Glauber dynamics of the Ising ferromagnet on the checkerboard lattice

Every site of the checkerboard lattice (each site has 4 axial bonds and 2 diagonal bonds) has a spin + or −. A configuration's weight has a factor 6/5 per axial bond with equal spins and 3 per diagonal bond with equal spins. At rate 1 each site is redrawn given the rest. Bound the generator's least nonzero decay rate Δ, for all large periodic systems whose sides are multiples of 6 cells.

All bounds and ranges are rounded outwards (lower limits down, upper ones up).

Dobrushin's bound. A one-site difference between two coupled copies heals at rate 1. It spreads to a neighbour no faster than its influence, the total variation by which it changes that neighbour's law. So Δ ≥ 1 − Σ influence. Throughout, outside neighbours are treated as independent, even if shared or adjacent, which only adds cases. A site's law, as one neighbour (the partner) changes, with one row for each value of its odds:
other neighbours | odds +:− without the partner | P(+) if the partner is +, − | influence (decimals rounded up)
axial bond (largest only):
axial +++, diagonal +− | 216:125 | 1296/1921, 36/61 | 0.0845
axial +++, diagonal −− | 24:125 | 144/769, 4/29 | 0.0494
axial ++−, diagonal +− | 6:5 | 36/61, 1/2 | 11/122
axial ++−, diagonal −− | 2:15 | 4/29, 1/10 | 11/290
axial +−−, diagonal ++ | 15:2 | 9/10, 25/29 | 11/290
axial +−−, diagonal +− | 5:6 | 1/2, 25/61 | 11/122
axial −−−, diagonal ++ | 125:24 | 25/29, 625/769 | 0.0494
axial −−−, diagonal +− | 125:216 | 25/61, 625/1921 | 0.0845
diagonal bond (largest only):
axial ++++, diagonal − | 432:625 | 1296/1921, 144/769 | 0.4874
axial +++−, diagonal + | 108:25 | 324/349, 36/61 | 0.3383
axial +++−, diagonal − | 12:25 | 36/61, 4/29 | 800/1769
axial ++−−, diagonal + | 3:1 | 9/10, 1/2 | 2/5
axial ++−−, diagonal − | 1:3 | 1/2, 1/10 | 2/5
axial +−−−, diagonal + | 25:12 | 25/29, 25/61 | 800/1769
axial +−−−, diagonal − | 25:108 | 25/61, 25/349 | 0.3383
axial −−−−, diagonal + | 625:432 | 625/769, 625/1921 | 0.4874
With the largest influences rounded up, 1 − (4·11/122 + 2·0.4874) is about −0.34, so it fails.

Pairs. Minus the generator is a sum H of projectors hₓ = 1 − (conditional average over site x), which commute unless adjacent, so H² ≥ H + Σ{h,h′} over bonds. Also {h,h′} ≥ −c(h + h′), with c the two sites' maximal correlation given the rest. The largest distinct values:
bond | their odds without each other | joint weights | c²
axial | 6:5, 6:5 | [[36,25], [25,25]] | 275²/(61·50·61·50) = 121/14884
diagonal | 432:625, 432:625 | [[186624,90000], [90000,390625]] | 0.23755
So the largest c on each bond equals the largest influence, and this gains nothing on Dobrushin.

Clusters. A semidefinite program shares the products in H² among the bonds and the connected sets of k sites, so that each set's Σb{h,h′} + Σah is ≥ 0 for every boundary. Then Δ ≥ 1 − Σa, summed over the sets that contain a site.
k | shapes | boundary cases | Δ ≥ (each a constant) | Δ ≥ (each a depends on the neighbours) | unknowns in the latter | seconds
2 | 2 | 133 | fails (≈ −0.34) | fails (≈ −0.12) | 44 | 0.09
3 | 4 | 2394 | fails (≈ −0.20) | fails (≈ −0.073) | 274 | 4

Upper bound. Δ ≤ ⟨H²⟩/⟨H⟩ for any test function. Take Σεₓuₓ, with u = 1, −1 on +, − and ε of one sign. With dₓ = hₓuₓ, the ratio is 1 + 2Σ_bonds Re(ε*ε′)⟨dd′⟩/Σ_sites |ε|²⟨d²⟩. Each average lies between its extremes over all boundary conditions of a surrounding patch:
patch | ⟨d²⟩ | ⟨dd′⟩ axial | ⟨dd′⟩ diagonal | Δ ≤
10 sites (0.03 s) | 0.324 to 0.744 | −0.0484 to −0.0114 | −0.259 to −0.11 | 0.644
14 sites (0.04 s) | 0.349 to 0.71 | −0.0475 to −0.0119 | −0.258 to −0.111 | 0.621
20 sites (0.7 s) | 0.38 to 0.673 | −0.0408 to −0.0145 | −0.247 to −0.125 | 0.543
Per cell, the last is 1 + (−8·0.0145 − 4·0.125)/(2·0.673). So Δ ≤ 0.543, and none of these lower bounds is positive.